Weighted cluster bounds for the ionic t–V model on the three-leg ladder at n = 3/4

Spinless fermions move on an infinite one-dimensional lattice with sites A, B, C, D, E and F in each cell. Each cell's bonds, with the far end's cell offset in brackets, are of four types:
  α (legs): A–D, C–F, D–A(1), F–C(1), with t = 1
  β (legs): B–E, E–B(1), with t = 1
  γ (rungs): A–B, B–C, with t = 1.5
  δ (rungs): D–E, E–F, with t = 1.5
Coordination numbers are 3 for A, C, D and F, and 4 for B and E.

  H = Σ_bonds [−t T_ij + V n_i n_j] + Σ_sites ε n_i,

with T_ij = c†_i c_j + h.c. and n_i = c†_i c_i. Here V = −1; ε = −0.5 on A, C and E; ε = 0.5 on B, D and F. There are n = 3/4 fermions per site, or 9/2 per cell, and e is the ground-state energy per site. How well do clusters of 2 to 14 sites bound e from below?

Bounds are rounded outwards (lower ones down, upper ones up), and levels are rounded down unless marked “about”; a tiny safety margin can shift even round values. Unless stated otherwise, gaps and percentages come from the printed numbers.

Single bonds. Sharing each site's terms equally among its bonds writes H as a sum of two-site operators h.
  α, 4 per cell (1 = A, 2 = D): h = −T_12 − n_1 n_2 − (1/6) n_1 + (1/6) n_2. With N = 0 to 2 fermions the lowest levels are 0, −(1/6)√37 ≥ −1.0138 and −1.
  β, 2 per cell (1 = B, 2 = E): h = −T_12 − n_1 n_2 + 0.125 n_1 − 0.125 n_2. The levels are 0, −0.125√65 ≥ −1.0078 and −1.
  γ, 2 per cell (1 = A, 2 = B): h = −1.5 T_12 − n_1 n_2 − (1/6) n_1 + 0.125 n_2. The levels are 0, −1.5280 and −25/24.
  δ, 2 per cell (1 = D, 2 = E): h = −1.5 T_12 − n_1 n_2 + (1/6) n_1 − 0.125 n_2. The levels are 0, −1.4863 and −23/24.
The minima add, so e ≥ [4 × (−1.0138) + 2 × (−1.0078) + 2 × (−1.528) + 2 × (−1.4863)]/6 ≥ −2.0166.

Upper bounds come from trial states. Uncorrelated sites, filled at random so as to minimize just the on-site terms, have energy −23/24. A Hartree–Fock state with about equal densities on equivalent sites gives e ≤ −1.6182. Matrix-product states of bond dimension 16, 40 and 100 give e ≤ −1.6207, −1.6240 and −1.6245. A gap is the distance from a lower bound to −1.6245, relative to the energy −23/24 + 1.6245 ≈ 0.6662 gained over the uncorrelated sites.

Anderson's clusters. Averaging a ground state over the lattice's symmetries keeps its energy and gives equivalent terms equal means. The equivalent sites are A ~ C and D ~ F. So if a cluster operator h has the same total coefficient, for each type of term, as one cell of H − μ Σ n_i, then 6e − 4.5μ = ⟨h⟩, which is at least the lowest level λ of h over all sectors of particle number. Each bound has its own best μ, and a cluster's means refer to a mixture of the lowest states of h with the right density. Several clusters (I, II, …) may share h, and then their λ add. In equal sharing, each of them counts once for every symmetric copy that it has per cell. The table gives the lower bound on e when each total is shared equally, and when the shares are optimized. Sites are named by position, so B1 is site B of cell 1.
row | sites | shape | bonds | largest sector | equal weights | optimized | gap | seconds
(a) | A0 B0 D0; B0 D0 E0 | path; path | 1α 1γ; 1β 1δ | 3 | −1.8717 | −1.8445 | 33% | <0.1
(b) | A0 B0 D0 E0 | 4-ring | 1α 1β 1γ 1δ | 6 | −1.8416 | −1.8416 | 33% | <0.1
(c) | A0 B0 C0 D0 E0 | 4-ring, one dangling site | 1α 1β 2γ 1δ | 10 | −1.7973 | −1.7953 | 26% | <0.1
(d) | A0 B0 D0 E0 A1 | 4-ring, one dangling site | 2α 1β 1γ 1δ | 10 | −1.7841 | −1.7825 | 24% | <0.1
(e) | A0 B0 C0 D0 E0 F0 | two 4-rings | 2α 1β 2γ 2δ | 20 | −1.7248 | −1.7248 | 15% | <0.1
(f) | A0 D0 E0 A1 B1 D1 | 4-ring, two dangling sites | 3α 1β 1γ 1δ | 20 | −1.7707 | −1.7575 | 20% | 0.1
(g) | A0 B0 C0 D0 E0 F0 B1 | two 4-rings, one dangling site | 2α 2β 2γ 2δ | 35 | −1.6957 | −1.6932 | 10% | 0.1
(h) | A0 B0 D0 E0 F0 A1 B1 | two 4-rings, one dangling site | 2α 2β 2γ 2δ | 35 | −1.7462 | −1.6928 | 10% | 0.1
(i) | A0 B0 C0 D0 E0 F0 A1 B1 | three 4-rings | 3α 2β 3γ 2δ | 70 | −1.6990 | −1.6726 | 7.2% | 0.2
(j) | A0 B0 D0 E0 F0 A1 B1 D1 | two 4-rings, two dangling sites | 3α 2β 2γ 2δ | 70 | −1.7234 | −1.6853 | 9.1% | 0.2
(k) | A0 B0 C0 D0 E0 F0 A1 B1 C1 | four 4-rings | 4α 2β 4γ 2δ | 126 | −1.6606 | −1.6606 | 5.4% | <0.1
(l) | A0 D0 E0 A1 B1 C1 D1 E1 A2 | two 4-rings, three dangling sites | 4α 2β 2γ 2δ | 126 | −1.7225 | −1.6937 | 10% | 0.2
(m) | A0 B0 C0 D0 E0 F0 A1 B1 C1 E1 | four 4-rings, one dangling site | 4α 3β 4γ 2δ | 252 | −1.6665 | −1.6587 | 5.1% | 0.4
(n) | A0 B0 C0 D0 E0 F0 A1 B1 C1 D1 E1 F1 | six 4-rings | 6α 3β 4γ 4δ | 924 | −1.6763 | −1.6527 | 4.2% | 1
(o) | A0 B0 C0 D0 E0 F0 A1 B1 C1 D1 E1 F1 A2 B2 | seven 4-rings | 7α 4β 5γ 4δ | 3432 | −1.6679 | −1.6441 | 2.9% | 15
(p) | B0 D0 E0 F0 A1 B1 C1 D1 E1 F1 A2 B2 C2 E2 | six 4-rings, two dangling sites | 6α 5β 4γ 4δ | 3432 | −1.6746 | −1.6474 | 3.4% | 6
With equal weights (h), (i), (j), (l), (m), (n), (o) and (p) each lose to some smaller cluster. Optimized, (m) with 10 sites beats every equal-weight row.

Number the sites as listed, from 1. Row (a) has bonds α 13, γ 12 in I and β 13, δ 23 in II. Its optimized weights, at μ = 0.71, round to
  h on I = −4 T_13 − 3 T_12 − 4 n_1 n_3 − 2 n_1 n_2 − 2.42 n_1 − 0.38 n_2 + 0.56 n_3.
  h on II = −2 T_13 − 3 T_23 − 2 n_1 n_3 − 2 n_2 n_3 + 0.17 n_1 − 0.98 n_2 − 1.21 n_3.
With 0, 1, 2, … fermions the lowest levels are about 0.00, −6.28, −8.243, −8.240 on I; 0.00, −4.57, −6.019, −6.020 on II. The proved minima give e ≥ [−8.2433 − 6.0201 + 0.71 × 4.5]/6 ≥ −1.8448. A separate certificate, not shown, has less rounded coefficients, and its own minima over all particle numbers give −1.8445.

Row (d) has bonds α 13 35, β 24, γ 12, δ 34. Its optimized weights, at μ = −0.88, round to
  h = −2.24 T_13 − 1.76 T_35 − 2 T_24 − 3 T_12 − 3 T_34 − 3.16 n_1 n_3 − 0.84 n_3 n_5 − 2 n_2 n_4 − 2 n_1 n_2 − 2 n_3 n_4 + 0.86 n_1 − 0.1 n_5 + 1.38 n_2 + 2.76 n_3 + 0.38 n_4.
The levels are about 0.00, −4.00, −5.48, −6.735, −6.734, −4.72. The proved minimum gives e ≥ [−6.7347 − 0.88 × 4.5]/6 ≥ −1.7825.

Row (f) has bonds α 12 24 46, β 35, γ 45, δ 23. Its optimized weights, at μ = −0.62, round to
  h = −0.87 T_12 − 1.83 T_24 − 1.3 T_46 − 2 T_35 − 3 T_45 − 3 T_23 − 0.57 n_1 n_2 − 2.6 n_2 n_4 − 0.83 n_4 n_6 − 2 n_3 n_5 − 2 n_4 n_5 − 2 n_2 n_3 + 0.01 n_1 + 0.23 n_4 + 1.12 n_5 + 1.96 n_2 + 0.28 n_6 + 0.12 n_3.
The levels are about 0.00, −4.26, −6.17, −7.39, −7.756, −7.754, −6.28. The proved minimum gives e ≥ [−7.7561 − 0.62 × 4.5]/6 ≥ −1.7577. A separate certificate with less rounded coefficients gives −1.7575.

Row (i) has bonds α 14 36 47, β 25 58, γ 12 23 78, δ 45 56. In its certificate, at μ = −0.75, h is the sum over rows of the coefficient times the average of the operators.
operators | equal share | mean at equal shares (uncertified) | optimized coefficient, rounded
T_ij on α bonds, total −4:
  T_14 | 1/3 | 0.29 | −1.82
  T_36 | 1/3 | 0.66 | −0.67
  T_47 | 1/3 | 0.46 | −1.51
T_ij on β bonds, total −2:
  T_25 | 1/2 | 0.31 | −1
  T_58 | 1/2 | 0.27 | −1
T_ij on γ bonds, total −3:
  T_12 | 1/3 | 0.18 | −1.48
  T_23 | 1/3 | 0.39 | −1.07
  T_78 | 1/3 | 0.58 | −0.45
T_ij on δ bonds, total −3:
  T_45 | 1/2 | 0.33 | −1.59
  T_56 | 1/2 | 0.37 | −1.41
n_i n_j on α bonds, total −4:
  n_1 n_4 | 1/3 | 0.67 | −1.71
  n_3 n_6 | 1/3 | 0.32 | −0.44
  n_4 n_7 | 1/3 | 0.51 | −1.85
n_i n_j on β bonds, total −2:
  n_2 n_5 | 1/2 | 0.65 | −1.18
  n_5 n_8 | 1/2 | 0.55 | −0.82
n_i n_j on γ bonds, total −2:
  n_1 n_2 | 1/3 | 0.74 | −1
  n_2 n_3 | 1/3 | 0.56 | −0.91
  n_7 n_8 | 1/3 | 0.42 | −0.09
n_i n_j on δ bonds, total −2:
  n_4 n_5 | 1/2 | 0.60 | −1.19
  n_5 n_6 | 1/2 | 0.45 | −0.81
n_i on A and C, total 0.5:
  n_1 | 1/3 | 0.90 | 0.25
  n_3 | 1/3 | 0.73 | −0.02
  n_7 | 1/3 | 0.73 | 0.27
n_i on B, total 1.25:
  n_2 | 1/2 | 0.83 | 0.98
  n_8 | 1/2 | 0.69 | 0.27
n_i on D and F, total 2.5:
  n_4 | 1/2 | 0.76 | 2.15
  n_6 | 1/2 | 0.59 | 0.35
The terms that leave no choice add 0.25 n_5.
The levels are about 0.00, −2.77, −4.00, −5.46, −6.10, −6.659, −6.659, −6.664, −5.50. The proved minimum gives e ≥ [−6.6643 − 0.75 × 4.5]/6 ≥ −1.6733. A separate certificate with less rounded coefficients gives −1.6726. Equal weights let ⟨T_78⟩ exceed ⟨T_12⟩ by 0.40, and the optimum brings both to about 0.37.

Reweighting (i) gains 0.0264, or 35% of its gap at equal weights. By the unrounded bounds of separate runs, reweighting only T_ij gives 91% of that gain, only n_i n_j gives 84% and only n_i gives 70%. Reweighting all but T_ij gives 89%, all but n_i n_j gives 97% and all but n_i gives 98%.

The gap 0.0481 of (i) splits among the terms of H by the difference of their uncertified means:
term | coefficient per site | mean in the bound | in the best trial state | part of the gap
T_ij on α bonds | −2/3 | 0.449 | 0.368 | 0.054
T_ij on β bonds | −1/3 | 0.279 | 0.254 | 0.008
T_ij on γ bonds | −0.5 | 0.367 | 0.355 | 0.006
T_ij on δ bonds | −0.5 | 0.358 | 0.384 | −0.013
n_i n_j on α bonds | −2/3 | 0.491 | 0.513 | −0.015
n_i n_j on β bonds | −1/3 | 0.610 | 0.599 | 0.004
n_i n_j on γ bonds | −1/3 | 0.575 | 0.572 | 0.001
n_i n_j on δ bonds | −1/3 | 0.526 | 0.517 | 0.003
n_i on A and C | −1/6 | 0.780 | 0.786 | −0.001
n_i on B | 1/12 | 0.768 | 0.761 | −0.001
n_i on D and F | 1/6 | 0.680 | 0.683 | 0.001
n_i on E | −1/12 | 0.811 | 0.801 | 0.001

Result: −1.6441 ≤ e ≤ −1.6245, a gap of 2.9%. The lower bound comes from row (o), by a separate certificate that is not shown.